Frustrating spins 1/2 on a polyhedron of 4 triangles, 4 pentagons and 1 hexagon

All 12 sites have spin s = 1/2. H = Σ J Sᵢ·Sⱼ over 19 bonds:
J = 1 on 1–2, 2–3, 2–8, 3–4, 4–5, 4–11, 5–7, 6–7, 7–8, 8–9, 9–10, 9–11, 9–12
J = x on 1–3, 1–12, 5–6, 6–10, 10–11, 11–12
As x rises from 0, bound the first point x* at which the ground state's total spin changes.

Bounds are rounded outwards (lower ones down, upper ones up), and the intercepts and slopes of the states' lines are rounded up. Percentages come from the printed bounds.

Write H = A + xB. For x ≤ 0, Lieb–Mattis applies to the sublattices {1,3,5,6,8,10,11,12} and {2,4,7,9}, of spins 8×1/2 = 4 and 4×1/2 = 2, so S = 2. Let E be the lowest energy with S = 2, and F that of the other 6 sectors. Certified diagonalization (<0.1 s) gives, at x = 0:
S | multiplets | energy ≥ | slope ⟨B⟩ ≤
0 | 132 | −4.424 | −0.117
1 | 297 | −4.735 | 0.208
2 | 275 | −5.003 | 1.255
3 | 154 | −3.639 | 1.339
4 | 54 | −1.778 | 1.378
5 | 11 | 0.489 | 1.477
The one sector left out has energy ≥ 3.249.

Split B into solvable pieces, with S(…) summing spins:
  S₁·S(3,12) ≥ −(1/2)×(1 + 1) = −1; likewise S₆·S(5,10)
  S₁₁·S(10,12) ≥ −(1/2)×(1 + 1) = −1
So B ≥ −2×1 − 1 = −3. By Weyl, F ≥ −4.735 − 3x while E's state at x = 0 gives E ≤ −5.002 + 1.255x, so x* ≥ 0.267/4.255 ≥ 0.0627.

E and F are concave, so they lie above their chords and below their states' lines ⟨A⟩ + x⟨B⟩. The spin holds while one of E's lines is under F's chords, and has changed once one of F's lines is under E's chords. A coarse scan first finds the spin changed at x = 0.5, so start there.
x = 0.5: E ≥ −4.427 with line −4.924 + 0.997x, and F ≥ −4.885 (S = 0) with line −4.172 − 1.424x.
  −5.002 + 1.255x minus F's chord is −0.267 at 0 and 0.5105 at 0.5, so x* ≥ 0.5×0.267/0.7775 ≥ 0.17.
  S = 1's line from x = 0, −4.734 + 0.208x, minus E's chord is 0.269 at 0 and −0.203 at 0.5, so x* ≤ 0.5×0.269/0.472 ≤ 0.29.
x = 0.2: E ≥ −4.759 with line −4.995 + 1.189x, and F ≥ −4.724 (S = 1) with line −4.704 − 0.096x.
  [0, 0.2] is safe: at worst, at 0.2, −4.757 < −4.724.
  −4.995 + 1.189x minus F's chord is −0.0332 at 0.2 and 0.4845 at 0.5, so x* ≥ 0.2 + 0.3×0.0332/0.5177 ≥ 0.219.
  −4.704 − 0.096x minus E's chord is 0.0358 at 0.2 and −0.325 at 0.5, so x* ≤ 0.2 + 0.3×0.0358/0.3608 ≤ 0.230.
x = 0.235: E ≥ −4.7169 with line −4.9925 + 1.1736x, and F ≥ −4.7279 (S = 1) with line −4.6935 − 0.1462x.
  −4.9925 + 1.1736x minus F's chord is −0.03378 at 0.2 and 0.011196 at 0.235, so x* ≥ 0.2 + 0.035×0.03378/0.044976 ≥ 0.2262.
  −4.6935 − 0.1462x minus E's chord is 0.03626 at 0.2 and −0.010957 at 0.235, so x* ≤ 0.2 + 0.035×0.03626/0.047217 ≤ 0.2269.

So 0.2262 ≤ x* ≤ 0.2269. The width is 0.31% of the lower end, and Weyl's bound reached 28% of that end. To first order in x, S = 1 would cross at (−4.735 + 5.003)/(1.255 − 0.208) ≈ 0.256. Classical spins start to cant near 0.185. Further diagonalization finds a ground state with S = 1 at x = 0.228; S = 0 at x = 0.5, 1 and 1.5; S = 1 at x = 2, 3, 5 and 10.